Completing the square for a linear potential in four dimensions

(a) A particle in four dimensions has H = −∇² + V with V = r (ħ²/2m = 1). E₀ is its lowest energy. Bound E₀ from below by factorizing H, and from above by a trial state.
(b) E₀ is its lowest energy with angular momentum ℓ = 2. The rest is as in (a).
(c) E₀ is its lowest energy with angular momentum ℓ = 3. The rest is as in (a).

Bounds are rounded outwards (lower ones down, upper ones up). Gaps, and the percentages by which bounds miss, come from the rounded numbers as printed.

(a) The ground state has no node, so work among radial states. Here ∇²ψ = ψ″ + 3ψ′/r, with weight r³.

For real W(r), integrating ‖ψ′ + Wψ‖² by parts gives H = A†A + U, with A = d/dr + W and U = V + div W − W², where div W = W′ + 3W/r (it is enough to treat ψ that vanish near r = 0). As A†A ≥ 0, E₀ ≥ inf U, and a number lies under U if the difference can be written with no negative term.

With W = a, U = r − a² + 3a/r, and inf U is largest near a = 0.908. For W = 1,
  div W = 3/r and W² = 1
  U = r − 1 + 3/r
  r(U − 17/7) = r² − 24r/7 + 3 = (r − 12/7)² + 3/49 ≥ 0
so E₀ ≥ 17/7 > 2.428.

Upper bound. The mean energy of any trial state is at least E₀. The state ψ = e^(−a²r²/2) has ⟨rⁿ⁺²⟩/⟨rⁿ⟩ = (n + 4)/(2a²) and ⟨r⟩ = 3√π/(4a), and kinetic energy 2a². So ⟨H⟩ = 2a² + 3√π/(4a), which has a minimum near a = 0.693, and a = 2/3 gives E₀ ≤ 8/9 + 9√π/8 < 2.883.

So 2.428 ≤ E₀ ≤ 2.883, a gap of 16% of the zero-point energy. Numerically (uncertified) E₀ ≈ 2.8721. On the same scale the lower bound misses it by 15%, and the upper by 0.38%. In the numerical state, ⟨A†A⟩ makes up 18% of E₀ − 17/7 and ⟨U − 17/7⟩ the other 82%.

(b) Writing ψ = r²Yf(r), with Y a spherical harmonic, makes f a radial function in 8 dimensions, with ∇²f = f″ + 7f′/r and weight r⁷.

For real W(r), integrating ‖f′ + Wf‖² by parts gives H = A†A + U, with A = d/dr + W and U = V + div W − W², where div W = W′ + 7W/r (it is enough to treat f that vanish near r = 0).

With W = a, U = r − a² + 7a/r, and inf U is largest near a = 1.21. For W = 4/3,
  div W = 28/(3r) and W² = 16/9
  U = r − 16/9 + 28/(3r)
  r(U − 389/90) = r² − 61r/10 + 28/3 = (r − 61/20)² + 37/1200 ≥ 0
so E₀ ≥ 389/90 > 4.3222.

Upper bound. The state f = e^(−a²r²/2) has ⟨rⁿ⁺²⟩/⟨rⁿ⟩ = (n + 8)/(2a²) and ⟨r⟩ = 35√π/(32a), and kinetic energy 4a². So ⟨H⟩ = 4a² + 35√π/(32a), which has a minimum near a = 0.623, and a = 5/8 gives E₀ ≤ 25/16 + 7√π/4 < 4.6643.

So 4.3222 ≤ E₀ ≤ 4.6643, a gap of 7.3% of the height above the bottom of the well. Numerically (uncertified) E₀ ≈ 4.65817. On the same scale the lower bound misses it by 7.2%, and the upper by 0.13%. In the numerical state, ⟨A†A⟩ makes up 22% of E₀ − 389/90 and ⟨U − 389/90⟩ the other 78%.

(c) Writing ψ = r³Yf(r), with Y a spherical harmonic, makes f a radial function in 10 dimensions, with ∇²f = f″ + 9f′/r and weight r⁹.

For real W(r), integrating ‖f′ + Wf‖² by parts gives H = A†A + U, with A = d/dr + W and U = V + div W − W², where div W = W′ + 9W/r (it is enough to treat f that vanish near r = 0).

With W = a, U = r − a² + 9a/r, and inf U is largest near a = 1.31. For W = 4/3,
  div W = 12/r and W² = 16/9
  U = r − 16/9 + 12/r
  r(U − 77/15) = r² − 311r/45 + 12 = (r − 311/90)² + 479/8100 ≥ 0
so E₀ ≥ 77/15 > 5.133.

Upper bound. The state f = e^(−a²r²/2) has ⟨rⁿ⁺²⟩/⟨rⁿ⟩ = (n + 10)/(2a²) and ⟨r⟩ = 315√π/(256a), and kinetic energy 5a². So ⟨H⟩ = 5a² + 315√π/(256a), which has a minimum near a = 0.602, and a = 3/5 gives E₀ ≤ 9/5 + 525√π/256 < 5.435.

So 5.133 ≤ E₀ ≤ 5.435, a gap of 5.6% of the height above the bottom of the well. Numerically (uncertified) E₀ ≈ 5.4290. On the same scale the lower bound misses it by 5.5%, and the upper by 0.11%. In the numerical state, ⟨A†A⟩ makes up 19% of E₀ − 77/15 and ⟨U − 77/15⟩ the other 81%.